Raising a lower bound with batches of operators: 8 electrons in 8 orbitals of 1,3,5-triazine with its C5–H9 bond stretched to 1.25 Å

1,3,5-triazine (C₃H₃N₃, SMILES c1ncncn1, with its heavy atoms numbered from the left), with its C5–H9 bond stretched from 1.08 to 1.25 Å. Bond lengths in Å: N2–C3, C3–N4, N4–C5, C5–N6, C1–N6 1.32. We keep 8 electrons in 8 localized RHF/6-31G orbitals, and freeze the other 34. Filled in the mean field: 1 = σ(N4–C5), 2 = π(C1–N6–C5), 3 = π(C3–N4–C5), 4 = σ(C5–H9). Empty: 5 = σ*(C5–H9), 6 = π*(N2–C3–N4), 7 = π*(N4–C5–N6), 8 = σ*(N4–C5).

Let a_p and b_p remove an up and a down electron from orbital p, and E_pq = a_p†a_q + b_p†b_q. Then H = Σ h_pq E_pq + ½ Σ (pq|rs) (E_pq E_rs − δ_qr E_ps) is defined by these rounded integrals, with h_pq = h_qp and (pq|rs) = (qp|rs) = (rs|pq). Any others are set to zero. That can drop small repulsion integrals, apart from their mean field, which we add to h. With that and the rounding, this H is only a model of the active space. Energies are in millihartree.
h11 = −4199, h22 = −2655, h33 = −3003, h44 = −3275, h55 = −2544, h66 = −1994, h77 = −2875, h88 = −2904, h14 = −118, h15 = 15, h18 = 61, h23 = −269, h26 = 50, h27 = 281, h36 = −353, h37 = 91, h45 = −453, h48 = 80, h58 = 23, h67 = −128
(11|11) = 803, (11|22) = 303, (11|33) = 501, (11|44) = 400, (11|55) = 400, (11|66) = 348, (11|77) = 483, (11|88) = 716, (22|22) = 460, (22|33) = 256, (22|44) = 289, (22|55) = 286, (22|66) = 234, (22|77) = 379, (22|88) = 314, (33|33) = 460, (33|44) = 289, (33|55) = 286, (33|66) = 379, (33|77) = 379, (33|88) = 479, (44|44) = 652, (44|55) = 613, (44|66) = 198, (44|77) = 409, (44|88) = 419, (55|55) = 624, (55|66) = 198, (55|77) = 400, (55|88) = 419, (66|66) = 479, (66|77) = 280, (66|88) = 337, (77|77) = 480, (77|88) = 492, (88|88) = 695
(13|13) = 48, (14|14) = 13, (15|15) = 15, (16|16) = 14, (17|17) = 22, (18|18) = 167, (23|23) = 19, (26|26) = 18, (27|27) = 80, (36|36) = 81, (37|37) = 80, (38|38) = 21, (45|45) = 163, (47|47) = 30, (48|48) = 22, (57|57) = 21, (58|58) = 22, (67|67) = 31, (68|68) = 9, (78|78) = 33
(11|15) = −15, (11|18) = 46, (11|23) = 46, (11|27) = −78, (11|36) = 110, (11|37) = 21, (11|45) = 108, (11|48) = −36, (11|58) = −11, (11|67) = 65, (22|15) = −10, (22|18) = −44, (22|23) = 11, (22|26) = −44, (22|27) = 64, (22|36) = 8, (22|37) = −45, (22|45) = 57, (22|48) = 10, (22|58) = 20, (22|67) = −27, (33|15) = −10, (33|18) = 67, (33|23) = 11, (33|26) = 16, (33|27) = −45, (33|36) = 65, (33|37) = 64, (33|45) = 57, (33|48) = −20, (33|67) = 61, (44|14) = 17, (44|15) = 26, (44|18) = −78, (44|23) = 53, (44|26) = −12, (44|27) = −72, (44|36) = 38, (44|37) = −72, (44|45) = 22, (44|58) = −9, (44|67) = 9, (55|14) = 11, (55|15) = 22, (55|18) = −80, (55|23) = 50, (55|26) = −11, (55|27) = −67, (55|36) = 37, (55|37) = −67, (55|67) = 9, (66|15) = −12, (66|18) = 58, (66|23) = −21, (66|26) = 39, (66|27) = −11, (66|36) = −37, (66|37) = 58, (66|45) = 31, (66|48) = −11, (66|67) = 19, (77|14) = 8, (77|18) = −40, (77|23) = 44, (77|26) = −21, (77|27) = −37, (77|36) = 58, (77|37) = −37, (77|45) = 103, (77|67) = 19, (88|15) = −13, (88|18) = 33, (88|23) = 45, (88|27) = −76, (88|36) = 103, (88|37) = 15, (88|45) = 116, (88|48) = −25, (88|67) = 63
(12|13) = 12, (12|17) = −8, (12|78) = 12, (13|16) = 24, (13|28) = −9, (13|38) = 10, (13|47) = −14, (13|57) = −10, (13|68) = 15, (13|78) = 33, (14|15) = 12, (14|18) = −12, (14|37) = −8, (14|45) = 12, (14|48) = −13, (14|58) = −13, (15|18) = −8, (15|48) = −11, (15|58) = −15, (16|38) = 10, (16|68) = 10, (16|78) = 14, (17|28) = 9, (17|38) = 18, (17|47) = 12, (17|57) = 9, (17|78) = −13, (18|23) = −22, (18|26) = 9, (18|27) = 20, (18|36) = 39, (18|37) = 88, (18|45) = −39, (18|48) = −10, (18|58) = −12, (18|67) = 39, (23|27) = −22, (23|36) = 15, (23|37) = −22, (23|45) = 18, (24|47) = −14, (24|57) = −11, (25|47) = −10, (25|57) = −9, (26|27) = −20, (26|36) = −15, (26|37) = 10, (27|36) = −12, (27|37) = 15, (27|45) = −28, (27|67) = −20, (28|78) = −11, (34|47) = −14, (34|57) = −11, (35|47) = −10, (35|57) = −9, (36|37) = 28, (36|45) = 9, (36|48) = −9, (36|67) = 34, (37|45) = −28, (37|67) = 34, (38|68) = 11, (45|58) = 10, (47|57) = 23, (47|78) = −14, (48|58) = 18, (57|78) = −11, (68|78) = 8

E₀ is the lowest energy of this finite-basis H for 8 electrons with total spin 0. ⟨H⟩ is linear in the moments γ_pq = ⟨E_pq⟩ and Γ(pq|rs) = ⟨E_pq E_rs⟩ − δ_qr γ_ps, the spin-free one- and two-electron reduced density matrices (RDMs). As H is real, we can take the state to be real, with γ_pq = γ_qp and Γ(pq|rs) = Γ(rs|pq) = Γ(qp|sr). Minimizing ⟨H⟩ over all values of the moments that meet a chosen set of necessary conditions is a semidefinite program, and gives a lower bound (the variational 2-RDM method, or bootstrap).

Our operators are the excitations E_pq, the triplet excitations M_pq = √6 b_p†a_q, the singlet pairs S_pq = b_q a_p + b_p a_q, the triplet pairs T_pq = √6 a_q a_p, the hole pairs S† and T†, and c_p = √2 a_p and c†. The square roots only clear fractions. Averaging a state over all directions of its spin leaves γ and Γ unchanged, so we always do so, for trial states too. Then γ and Γ determine the averages of our operators' products.

The N-representability conditions that we impose are:
- Sum rules, two for the number of electrons and one for the total spin: Σ γ_pp = 8, Σ_r Γ(pq|rr) = 7γ_pq and Σ_r Γ(pr|rq) = −2γ_pq.
- Box bounds: 0 ≤ γ_pp ≤ 2, 0 ≤ Γ(pp|qq) ≤ 4, and any other γ is within ±1 and Γ within ±2.
- ⟨A†A⟩ ≥ 0 for each single operator A above.
- The square O†O has ⟨O†O⟩ ≥ 0 for every real combination O of the operators in a chosen basis, so that their moment matrix ⟨A†B⟩ is positive semidefinite. It has a block for each type of operator, and the constant 1 counts as type E. Complete blocks give the P (S, T), Q (S†, T†) and G (E, M) conditions.

This H is small enough to diagonalize, so we do that first. To make a trial state, we take the main kets of the exact lowest state, and optimize and round their amplitudes. This trial state, which we don't normalize, gives an upper bound. In its kets, pq creates the singlet pair a_p†b_q† + a_q†b_p†, and pp creates a_p†b_p†.
ψ = 200|11 22 33 44⟩ − 22|11 22 33 55⟩ − 16|11 33 44 77⟩ − 15|11 22 44 66⟩ − 12|11 22 44 77⟩ − 12|22 33 44 88⟩ − 6|11 22 44 67⟩ + 6|11 33 44 67⟩ − 5|11 23 44 66⟩ − 5|18 22 37 44⟩ − 4|11 22 33 77⟩ + 4|11 23 44 77⟩ − 4|11 33 44 66⟩ − 3|11 22 34 57⟩ − 3|11 24 33 57⟩ + 3|11 26 33 44⟩ − 3|11 26 37 44⟩ + 3|13 22 44 78⟩ + 3|18 22 33 45⟩ − 2|11 22 33 88⟩ − 2|11 22 44 88⟩ + 2|11 22 55 66⟩ − 2|11 27 33 44⟩ + 2|11 27 36 44⟩ + 2|11 33 55 77⟩ + 2|11 44 66 77⟩ + 2|12 33 44 78⟩ + 2|13 22 44 68⟩ + 2|15 22 33 48⟩ − 2|18 22 36 44⟩ − 2|22 33 44 77⟩ − |11 22 36 45⟩ + |11 22 36 48⟩ + |11 27 33 45⟩ − |14 22 33 88⟩ + |18 22 37 55⟩ + |22 33 55 88⟩ + |22 44 77 88⟩
Its energy is U ≈ −15968.367, and its correlation energy, counted from its first ket, is 71. The orbitals hold 1.99, 1.98, 1.97, 1.97, 0.03, 0.02, 0.03 and 0.01 electrons. By the gap we mean U minus the lower bound, and by a gain or loss a rise or fall of the lower bound. We also solve with complete blocks beforehand, and use that bound and E₀ to judge our progress and decide when to stop.

We start from the 196 operators that come nearest to annihilating ψ, and add 10 by a quick search that, after each solve, takes the candidate with the highest estimated gain per operator. That gives this basis:
Block E: all but the constant, E11, E22, E33, E44, E51, E52, E53, E61, E62, E64, E71, E72, E73, E74 and E82
Block M: all but M51, M52, M53, M54, M61, M62, M63, M64, M71, M74, M81, M82, M83 and M84
Block S: all but S11, S12, S13, S14, S22, S23, S24, S33, S34 and S44
Block S†: all but S56†, S57†, S58†, S67†, S68†, S78† and S88†
Block T: all but T12, T13, T14, T23, T24 and T34
Block T†: all but T56†, T57†, T58†, T67†, T68† and T78†
Block c: c5, c6, c7, c8
Block c†: c1†, c2†, c3†, c4†
The bound is then −16153.7.

For a large molecule, one solve for each operator is too slow, so here we add batches of up to 7. A candidate is an operator or small group that would give its block a negative eigenvalue at the minimizer, and its square is that of the lowest eigenvector. In each round we shortlist up to 80 candidates, by cheap estimates that use ψ. Choices are made before rounding, and ties or very near ties are broken arbitrarily. Gains, losses and computed bounds follow from the rounded gaps, so a very small gain or loss shows as zero. Moments, matrix entries, weights and other diagnostics are each rounded from unrounded values, so they can disagree in the last digits, or show as zero when small. Numbers are computed in floating point unless they are called proved. Proved bounds are rounded outwards, and the windows between them come from the printed numbers, as do percentages. By the minimizer we mean the optimal moments, taken near their analytic centre if they aren't unique.

If a square averages to −v at the minimizer, forcing it up to zero should raise the bound by about kv²/2, where k is its stiffness. A new operator often gains more than that, since it allows other squares too. One extra solve gives the stiffness of every square: 1/k = gᵀ(∇²Φ)⁻¹g, where g is the gradient of that average with respect to the independent moments, and Φ = −μ Σ log det is the interior-point solver's barrier, summed over the blocks and scalar inequalities, at the central path's point with μ = gap/200.

Candidates can overlap, if they push the minimizer the same way. With C_ij = g_iᵀ(∇²Φ)⁻¹g_j, the overlap of two is C_ij/√(C_ii C_jj), and a batch's joint estimate is the maximum of w·v − wᵀCw/2 over weights w ≥ 0. We fill batches in several ways: by violation per operator, by estimate per operator, by whatever adds most to the joint estimate per operator, and by estimate within each of the two most promising blocks, if that gives a full batch that is new. To offset the factors √6, we divide the violations in blocks M, T and T† by 3 before comparing them. We then solve again for each batch and keep the best. The gains of single candidates and pairs are shown only for comparison, and the pairs are mostly those with the lowest and highest overlaps.

The dual solution is a certificate: it writes ⟨H⟩ as the bound plus nonnegative terms, such as weighted squares. A term's slack is its value in ψ, so the slacks add up to the gap and show where the bound, or ψ, falls short. In a tight certificate, an operator's square can therefore have a large weight only if the operator nearly annihilates ψ. A certificate's split into squares isn't unique, so squares that we quote in different places can come from different splits.

Round 1. The gap is 185.3.
Terms with most slack, taking at most one from each block: the square of E18 + 0.97 E37 + 0.56 E81 + 0.45 E66 + … with weight 148 has 65; the square of M18 − 0.82 M45 + 0.78 M27 + 0.75 M36 + … with weight 11 has 27.
The off-diagonal moments that lower the minimizer's energy most, relative to ψ, are Γ(18|37) = −0.71 (−0.13 in ψ; coefficient 176 in ⟨H⟩, counting every term with this moment), γ45 = 0.05 (0.00 in ψ; coefficient −906 in ⟨H⟩), Γ(45|45) = −0.44 (−0.21 in ψ; coefficient 163 in ⟨H⟩) and Γ(18|18) = −0.32 (−0.12 in ψ; coefficient 167 in ⟨H⟩).
The candidates in any of the batches:
add | lowest eigenvector of the enlarged matrix | eigenvalue −v | eigenvector's square in ψ | k | kv²/2 | gain
E62 | 0.7 E37 + 0.4 E62 − 0.4 E27 + 0.3 E45 + … | −0.26 | 0.31 | 98 | 3.3 | 11.9
E73 | 0.6 E18 + 0.5 E26 + 0.4 E73 + 0.2 E37 + … | −0.41 | 0.25 | 140 | 12 | 51.6
M83 | 0.9 M17 − 0.3 M83 + 0.2 M16 − 0.2 M46 + … | −0.36 | 0.31 | 69 | 4.5 | 12.3
S11 | 0.9 S88 − 0.3 S58 + 0.2 S11 + 0.2 S77 + … | −0.10 | 0.064 | 140 | 0.7 | 2.6
S13 | 0.8 S78 + 0.4 S68 + 0.4 S13 + 0.1 S38 + … | −0.30 | 0.21 | 110 | 5.0 | 12.7
S22 | 0.7 S67 − 0.6 S77 − 0.3 S27 − 0.2 S22 + … | −0.19 | 0.12 | 130 | 2.3 | 4.5
S23 | 0.8 S66 − 0.4 S67 − 0.3 S36 − 0.3 S23 + … | −0.11 | 0.13 | 110 | 0.7 | 2.7
S33 | 0.7 S66 + 0.5 S77 + 0.4 S67 + 0.2 S33 + … | −0.20 | 0.10 | 120 | 2.4 | 4.7
S34 | 0.8 S57 + 0.3 S47 − 0.2 S34 − 0.2 S25 + … | −0.075 | 0.10 | 97 | 0.3 | 1.1
S44 | 0.8 S55 + 0.5 S88 + 0.3 S44 + 0.1 S77 + … | −0.27 | 0.11 | 170 | 6.2 | 16.9
S56† | 0.9 S24† + 0.3 S34† − 0.2 S13† + 0.1 S56† + … | −0.033 | 0.042 | 6.7 | <0.1 | 0.0
S57† | 0.7 S24† + 0.5 S34† − 0.4 S57† − 0.2 S47† + … | −0.29 | 0.20 | 120 | 5.0 | 13.8
S58† | 0.7 S14† + 0.6 S11† − 0.3 S48† − 0.2 S58† + … | −0.069 | 0.080 | 220 | 0.5 | 2.8
S67† | 0.7 S22† − 0.5 S33† − 0.4 S67† − 0.3 S23† + … | −0.34 | 0.20 | 91 | 5.3 | 12.2
S68† | 0.8 S13† + 0.3 S12† + 0.3 S38† + 0.2 S68† + … | −0.090 | 0.085 | 15 | 0.1 | 3.7
S78† | 0.9 S13† + 0.3 S78† + 0.1 S38† + 0.09 S16† + … | −0.24 | 0.17 | 320 | 9.2 | 19.6
S88† | 0.7 S11† + 0.6 S44† + 0.2 S88† + 0.2 S33† + … | −0.18 | 0.14 | 160 | 2.6 | 11.3
Some pairs of them:
one | other | overlap | gain from both
E62 | E73 | 0.68 | 56.7
S11 | S58† | 0.09 | 5.0
S13 | S33 | −0.24 | 21.7
S13 | S78† | 0.55 | 21.2
The batches:
filled by | candidates | sum of estimates | joint estimate | gain
most violated | E73; S67†; S13; S57†; S44; E62; S78† | 46.0 | 38 | 95.3
highest estimates | E73; S78†; S44; S67†; S57†; S13; M83 | 47.2 | 38 | 93.7
best joint estimate | E73; S78†; S67†; S57†; S44; S33; S22 | 42.4 | 44 | 98.6
block S† only | S78†; S67†; S57†; S88†; S58†; S68†; S56† | 22.7 | 28 | 64.4
block S only | S44; S13; S33; S22; S23; S11; S34 | 17.6 | 21 | 55.7
We keep E73, S22, S33, S44, S57†, S67† and S78†.

Round 2. The gap is 86.7.
Terms with most slack: the square of E18 + 0.33 E37 + 0.25 E81 + 0.25 E66 + … with weight 320 has 21; the square of S22† + 0.81 S11† + 0.57 S44† + 0.48 S27† + … with weight 48 has 4.4.
Off the diagonal, the energy is lowered most by Γ(18|18) = −0.37 (−0.12 in ψ; coefficient 167 in ⟨H⟩), γ27 = −0.09 (−0.02 in ψ; coefficient 562 in ⟨H⟩), Γ(18|44) = 0.14 (0.00 in ψ; coefficient −156 in ⟨H⟩) and Γ(45|45) = −0.31 (−0.21 in ψ; coefficient 163 in ⟨H⟩).
The candidates in any of the batches:
add | eigenvector | −v | in ψ | k | kv²/2 | gain
E11, E22 | 0.5 E22 − 0.5 E11 − 0.4 E88 − 0.3 E36 + … | −0.16 | 0.023 | 360 | 4.6 | 20.0
E33, E44 | 0.5 E44 − 0.5 E33 − 0.4 E66 − 0.4 E18 + … | −0.19 | 0.024 | 260 | 4.7 | 24.8
E51 | 0.7 E48 + 0.4 E27 + 0.4 E18 − 0.2 E51 + … | −0.054 | 0.092 | 140 | 0.2 | 2.3
E62 | 0.6 E37 + 0.5 E45 − 0.4 E27 + 0.2 E62 + … | −0.051 | 0.077 | 330 | 0.4 | 2.2
E72 | 0.6 E27 − 0.5 E45 − 0.4 E36 + 0.3 E72 + … | −0.14 | 0.11 | 170 | 1.7 | 8.8
M81 | 0.7 M18 − 0.3 M45 + 0.3 M36 − 0.2 M81 + … | −0.33 | 0.29 | 58 | 3.2 | 7.0
S11 | 0.9 S88 − 0.3 S58 + 0.2 S11 + 0.1 S55 + … | −0.15 | 0.092 | 300 | 3.4 | 4.0
S13 | 0.8 S68 + 0.5 S78 + 0.2 S13 + 0.1 S38 + … | −0.082 | 0.058 | 310 | 1.0 | 1.9
S58† | 0.7 S14† + 0.6 S11† − 0.2 S58† − 0.2 S48† + … | −0.092 | 0.087 | 240 | 1.0 | 3.2
S88† | 0.9 S11† + 0.3 S44† + 0.2 S88† + 0.2 S33† + … | −0.16 | 0.083 | 530 | 6.8 | 11.1
Some pairs of them:
one | other | overlap | gain from both
E51 | E72 | 0.60 | 11.2
E62 | E72 | 0.11 | 10.2
S11 | S88† | 0.49 | 12.2
S58† | S88† | −0.19 | 15.9
The batches:
filled by | candidates | sum of estimates | joint estimate | gain
most violated | S88†; S11; E72; M81; E33, E44; S58† | 20.8 | 16 | 50.2
highest estimates | S88†; S11; M81; E33, E44; E11, E22 | 22.7 | 15 | 49.4
best joint estimate | S88†; S58†; E33, E44; E72; S13; E62 | 15.6 | 17 | 49.6
block E only | E33, E44; E11, E22; E72; E62; E51 | 11.6 | 11 | 48.4
We keep E33, E44, E72, M81, S11, S58† and S88†. The sum E44 + E55 counts the electrons in σ(C5–H9) and σ*(C5–H9) together, and that number fluctuates much less than its parts: its variance is 0.0020 in ψ, against 0.051 for E44 alone. The new certificate has E44 in the square of E18 + 0.78 E66 + 0.76 E37 − 0.76 E55 − 0.74 E44 + …, with weight 82.

Round 3. The gap is 36.5.
Slack in each block or other part of the certificate, leaving out any that rounds to zero: E 14.3, M 7.1, S 2.6, S† 8.8, T 1.5, T† 2.2.
Off the diagonal, the energy is lowered most by γ27 = −0.046 (−0.017 in ψ; coefficient 562 in ⟨H⟩), Γ(18|37) = −0.17 (−0.13 in ψ; coefficient 176 in ⟨H⟩) and Γ(45|45) = −0.26 (−0.21 in ψ; coefficient 163 in ⟨H⟩).
The candidates in any of the batches:
add | eigenvector | −v | in ψ | k | kv²/2 | gain
1 | 0.6 E18 + 0.2 E55 + 0.2 E15 − 0.6 + … | −0.010 | 0.0040 | 18000 | 0.9 | 2.6
E11 | 0.5 E11 − 0.4 E44 − 0.4 E55 + 0.4 E88 + … | −0.033 | 0.0045 | 2200 | 1.2 | 4.0
E22 | 0.5 E18 − 0.5 E22 + 0.3 E33 + 0.3 E36 + … | −0.056 | 0.014 | 690 | 1.1 | 4.1
E61 | 0.7 E38 − 0.6 E28 + 0.2 E16 + 0.1 E61 + … | −0.030 | 0.037 | 140 | 0.1 | 0.8
E62 | 0.7 E18 + 0.4 E45 − 0.4 E36 + 0.1 E62 + … | −0.039 | 0.032 | 250 | 0.2 | 1.9
E74 | 0.5 E35 + 0.3 E25 − 0.3 E17 − 0.1 E74 + … | −0.014 | 0.017 | 380 | <0.1 | 0.4
E82 | 0.9 E16 − 0.2 E12 − 0.2 E35 − 0.1 E82 + … | −0.019 | 0.035 | 570 | 0.1 | 0.3
M54 | 0.7 M45 − 0.4 M37 − 0.4 M18 − 0.1 M54 + … | −0.11 | 0.057 | 18 | 0.1 | 2.5
M63 | 0.6 M36 + 0.6 M18 − 0.4 M26 − 0.1 M63 + … | −0.12 | 0.081 | 52 | 0.4 | 2.7
S13 | 0.8 S68 + 0.5 S78 + 0.2 S38 + 0.2 S13 + … | −0.038 | 0.022 | 1000 | 0.7 | 1.5
S14 | 0.7 S77 − 0.5 S58 − 0.2 S88 + 0.1 S14 + … | −0.030 | 0.032 | 420 | 0.2 | 0.6
S23 | 0.9 S66 − 0.2 S36 − 0.1 S23 − 0.1 S37 + … | −0.036 | 0.023 | 570 | 0.4 | 1.4
S68† | 0.9 S13† − 0.3 S34† + 0.1 S16† + 0.1 S68† + … | −0.041 | 0.031 | 880 | 0.7 | 2.4
Some pairs of them:
one | other | overlap | gain from both
1 | E22 | 0.74 | 9.0
E22 | S14 | −0.11 | 4.6
E74 | S13 | 0.00 | 1.9
M54 | M63 | 0.55 | 5.7
The batches:
filled by | candidates | sum of estimates | joint estimate | gain
most violated | E22; S68†; M63; E62; S13; S23; M54 | 3.6 | 2.7 | 13.5
highest estimates | E11; E22; 1; S13; S68†; S23; M63 | 5.4 | 3.1 | 12.9
best joint estimate | E11; E22; S68†; S13; S14; S23; E62 | 4.5 | 3.4 | 13.4
block E only | E11; E22; 1; E62; E82; E61; E74 | 3.6 | 2.2 | 12.1
We keep E22, E62, M54, M63, S13, S23 and S68†. To see why E33 and E22 go together, note that E33|11 22 33 44⟩ = E22|11 22 33 44⟩. So this ket of ψ is annihilated by E33 − E22. Its square averages to 0.085 in ψ, against 3.9 for E33 alone. The new certificate has E22 in the square of E36 + 0.86 E18 + 0.7 E37 + 0.53 E33 − 0.39 E22 + …, with weight 76.

Round 4. The gap is 22.97.
Slack by part: E 9.5, M 3.4, S 1.9, S† 5.1, T 1.2, T† 1.9.
Terms with most slack: the square of E18 + 0.49 E37 − 0.38 E45 + 0.32 E33 + … with weight 314 has 3.0; the square of S14† + 0.51 S44† + 0.41 S45† − 0.41 S18† + … with weight 60 has 1.8.
Off the diagonal, the energy is lowered most by Γ(11|36) = −0.06 (0.00 in ψ; coefficient 220 in ⟨H⟩), γ27 = −0.039 (−0.017 in ψ; coefficient 562 in ⟨H⟩) and Γ(18|37) = −0.17 (−0.13 in ψ; coefficient 176 in ⟨H⟩).
The candidates in any of the batches:
add | eigenvector | −v | in ψ | k | kv²/2 | gain
1 | 0.3 E27 − 0.3 E36 + 0.3 E55 − 0.7 + … | −0.0048 | 0.0037 | 62000 | 0.71 | 4.27
E11 | 0.5 E11 + 0.4 E88 − 0.3 E44 − 0.3 E27 + … | −0.031 | 0.0061 | 2400 | 1.2 | 4.27
E51 | 0.5 E18 + 0.5 E45 − 0.4 E36 − 0.03 E51 + … | −0.0020 | 0.0045 | 11000 | 0.02 | 0.19
E53 | 0.7 E28 − 0.6 E47 + 0.2 E38 + 0.07 E53 + … | −0.010 | 0.010 | 540 | 0.03 | 0.12
E71 | 0.8 E47 + 0.4 E28 − 0.2 E16 + 0.06 E71 + … | −0.0069 | 0.0094 | 4200 | 0.10 | 0.31
E74 | 0.6 E17 − 0.5 E35 + 0.4 E47 + 0.08 E74 + … | −0.011 | 0.010 | 2300 | 0.14 | 0.45
E82 | 0.8 E35 + 0.5 E17 + 0.3 E46 + 0.07 E82 + … | −0.0085 | 0.010 | 510 | 0.02 | 0.07
M51 | 0.7 M45 + 0.4 M18 + 0.3 M55 + 0.03 M51 + … | −0.0034 | 0.013 | 1100 | 0.01 | 0.05
M62 | 0.5 M27 + 0.5 M36 + 0.4 M45 + 0.08 M62 + … | −0.028 | 0.023 | 290 | 0.11 | 0.62
S14 | 0.9 S77 − 0.3 S58 − 0.3 S88 + 0.1 S14 + … | −0.029 | 0.029 | 770 | 0.32 | 0.66
S34 | 0.7 S57 − 0.5 S78 + 0.3 S68 − 0.09 S34 + … | −0.015 | 0.014 | 1400 | 0.16 | 0.26
T78† | 0.8 T13† + 0.4 T16† + 0.2 T38† − 0.03 T78† + … | −0.0051 | 0.0073 | 7700 | 0.10 | 0.18
Some pairs of them:
one | other | overlap | gain from both
1 | E11 | 0.72 | 4.27
E53 | E82 | 0.70 | 0.17
E71 | E82 | 0.08 | 0.36
M51 | M62 | −0.13 | 0.68
The batches:
filled by | candidates | sum of estimates | joint estimate | gain
most violated | E11; S14; S34; E74; E53; M62; E82 | 1.98 | 1.8 | 5.88
highest estimates | E11; 1; S14; S34; E74; M62; T78† | 2.74 | 1.8 | 5.79
best joint estimate | E11; S14; S34; M62; E74; E51; M51 | 1.96 | 1.8 | 6.17
block E only | E11; 1; E74; E71; E53; E51; E82 | 2.22 | 1.4 | 5.36
We keep E11, E51, E74, M51, M62, S14 and S34. The sum E11 + E88 counts the electrons in σ(N4–C5) and σ*(N4–C5) together, and that number fluctuates much less than its parts: its variance is 0.0013 in ψ, against 0.021 for E11 alone. The new certificate has E11 in the square of E11 + 0.96 E88 − 0.54 E55 − 0.52 E44 + …, with weight 123.

With 28 operators added, the bound is −15985.17 and the gap is 16.80. We stop here, because little is left to gain in this way.

To judge what completing one block would gain, we can add up kv²/2 over the negative eigenvectors that it would have at the last minimizer:
block | lowest eigenvalue | Σ kv²/2 | gain
E | −0.010 | 0.10 | 0.43
M | −0.026 | 0.14 | 0.31
S | −0.0049 | 0.07 | 0.21
S† | −0.00068 | <0.01 | 0.00
T | −0.0011 | <0.01 | 0.04
T† | −0.00083 | <0.01 | 0.01
Completing every block, which gives all of P, Q and G, would leave a gap of 15.98. Adding the T1 and T2 conditions as well, ⟨O†O + OO†⟩ ≥ 0 for every cubic O, would leave 3.19.

Call an orbital full if it holds over 1.5 electrons in ψ, empty if under 0.5, and otherwise half-full. This is what the bound loses when a whole class of operators is taken out of the basis, leaving aside the constant and any linear operators:
block | takes electrons from | puts them into | operators | loss
E | full | full | 16 | 46.4
E | empty | full | 16 | 471
E | full | empty | 10 | 381
E | empty | empty | 16 | 51.5
M | full | full | 16 | 2.03
M | empty | full | 16 | 9.86
M | full | empty | 7 | 9.79
M | empty | empty | 16 | 1.92
S | full, full | – | 8 | 3.89
S | empty, full | – | 16 | 1.08
S | empty, empty | – | 10 | 4.03
S† | – | full, full | 10 | 4.56
S† | – | empty, full | 16 | 1.21
S† | – | empty, empty | 9 | 4.31
T | empty, full | – | 16 | 0.45
T | empty, empty | – | 6 | 0.02
T† | – | full, full | 6 | 0.01
T† | – | empty, full | 16 | 0.02

The sum-of-squares certificate for the conditions that we chose, rounded to rational numbers and verified in exact arithmetic, proves E₀ ≥ −15985.17. These are some of its main squares:
weight | operator | slack
552 | E18 + 0.19 E37 + 0.12 E33 + 0.11 E66 + … | 1.5
265 | E45 − 0.19 E55 + 0.18 E88 − 0.17 E44 + … | 0.9
126 | E37 + 0.37 E36 − 0.34 E44 + 0.34 E33 + … | 0.7
112 | E11 + 0.95 E88 − 0.46 E22 − 0.44 E14 + … | 0.8
99 | M18 − 0.17 M11 + 0.17 M37 − 0.16 M45 + … | 0.5
51 | M45 − 0.34 M77 − 0.21 M66 − 0.15 M33 + … | 0.3
Since E18 puts an electron into the nearly full σ(N4–C5), it nearly annihilates ψ, and its square averages to only 0.018 there.

With the trial state, we have proved −15985.17 ≤ E₀ ≤ −15968.36, a window of 16.81, or 24% of ψ's correlation energy. Our earlier diagonalization gave E₀ ≈ −15971.32, so the lower bound is off by 13.85 and the upper by 2.96.